Smearing bounds for a quantum plasma of two species

Point charges Z fill space on a rigid background of charge density −3/(4πr_s³), with Coulomb forces, in Hartree units. We bound the ground-state energy per particle, ε, at r_s = 0.15, 0.4, 2 and 30.

Species | Fixed share | Z | Mass | Statistics
A | 0.6 | 2 | 1 | Fermi, one flavour
B | 0.4 | 4 | 2 | Fermi, two flavours

Bounds are rounded outwards (lower ones down, upper ones up) unless marked ≈, and each species' trial energy is rounded up. Gaps come from the printed numbers.

Following Lieb and Narnhofer, smear each charge over a radius R, with a share Q(y) of it within yR. By Newton's theorem that lowers the repulsion, and with the self-energies Z²α/R added the electrostatic energy is positive. Here α = (1 + ∫₀¹Q²/y² dy)/2. The background costs ZβR²/(2r_s³) more, with β = ∫₀¹y² dQ. The best R = r_s∛(Zα/β) bounds the potential energy by −cZ^(5/3)/r_s, where c = (3/2)∛(α²β).

(a) The density ∝ y³(1 + 2y³)(1 − y⁴) has Q = (195/158)y⁶ + (130/79)y⁹ − (117/158)y¹⁰ − (90/79)y¹³, so Q²/y² = (38025/24964)y¹⁰ + (25350/6241)y¹³ − (22815/12482)y¹⁴ + (16900/6241)y¹⁶ − (32760/6241)y¹⁷ + (13689/24964)y¹⁸ − (23400/6241)y²⁰ + (10530/6241)y²¹ + (8100/6241)y²⁴. Then 2α = 1 + 38025/274604 + 12675/43687 − 1521/12482 + 16900/106097 − 1820/6241 + 13689/474316 − 7800/43687 + 5265/68651 + 324/6241 = 179021596/155219911, and β = 585/632 + 1170/869 − 195/316 − 78/79 = 4641/6952. So ∛(α/β) = 0.9524 and c ≤ 0.9083.

(b) The density ∝ (1 + 5y²)(1 − y²)/y² has Q = (3/4)y + y³ − (3/4)y⁵, so Q²/y² = 9/16 + (3/2)y² − (1/8)y⁴ − (3/2)y⁶ + (9/16)y⁸. Then 2α = 1 + 9/16 + 1/2 − 1/40 − 3/14 + 1/16 = 66/35, and β = 1/4 + 3/5 − 15/28 = 11/35. So ∛(α/β) = 1.442 and c ≤ 0.9807.

(c) The density ∝ y²(1 + y²) has Q = (7/12)y⁵ + (5/12)y⁷, so Q²/y² = (49/144)y⁸ + (35/72)y¹⁰ + (25/144)y¹². Then 2α = 1 + 49/1296 + 35/792 + 25/1872 = 25375/23166, and β = 5/12 + 35/108 = 20/27. So ∛(α/β) = 0.9042 and c ≤ 0.9086.

The uniform ball has α = β = 3/5 and c = 9/10, the best of these. Here ⟨Z^(5/3)⟩ = 0.6 × 3.1748 + 0.4 × 10.079 = 5.9365, which one radius for all would raise to ∛(⟨Z²⟩²⟨Z⟩) = ∛(8.8² × 2.8) = 6.0077. Ideal Fermi seas bound the kinetic energy by (0.6 × 0.62809 + 0.4 × 0.15098)/r_s² ≈ 0.43725/r_s². From above, fermions take the best of a Fermi sea, a polarized one and a polarized determinant of Gaussians on a bcc lattice. The species are either mixed but independent, or apart in neutral domains, and the table has each one's energy per particle.

r_s | 0.15 | 0.4 | 2 | 30
ε ≥, uniform balls of one radius | −16.62 | −10.79 | −2.595 | −0.1798
ε ≥, (a) | −16.52 | −10.75 | −2.587 | −0.1793
ε ≥, (b) | −19.38 | −11.83 | −2.802 | −0.1936
ε ≥, (c) | −16.53 | −10.76 | −2.588 | −0.1794
ε ≥, uniform balls with R ∝ ∛Z | −16.19 | −10.63 | −2.563 | −0.1777
A mixed | 18.71 (sea) | 0.48 (sea) | −0.582 (crystal) | −0.0630 (crystal)
B mixed | −22.54 (crystal) | −12.40 (crystal) | −3.179 (crystal) | −0.2400 (crystal)
ε ≤, mixed | 2.21 | −4.67 | −1.620 | −0.1338
A apart | 36.90 (sea) | 2.33 (sea) | −0.678 (crystal) | −0.0818 (crystal)
B apart | −23.61 (crystal) | −14.20 (crystal) | −3.763 (crystal) | −0.2881 (crystal)
ε ≤, apart | 12.70 | −4.28 | −1.912 | −0.1643
best gap/(0.9⟨Z^(5/3)⟩/r_s) | 52% | 45% | 24% | 7.5%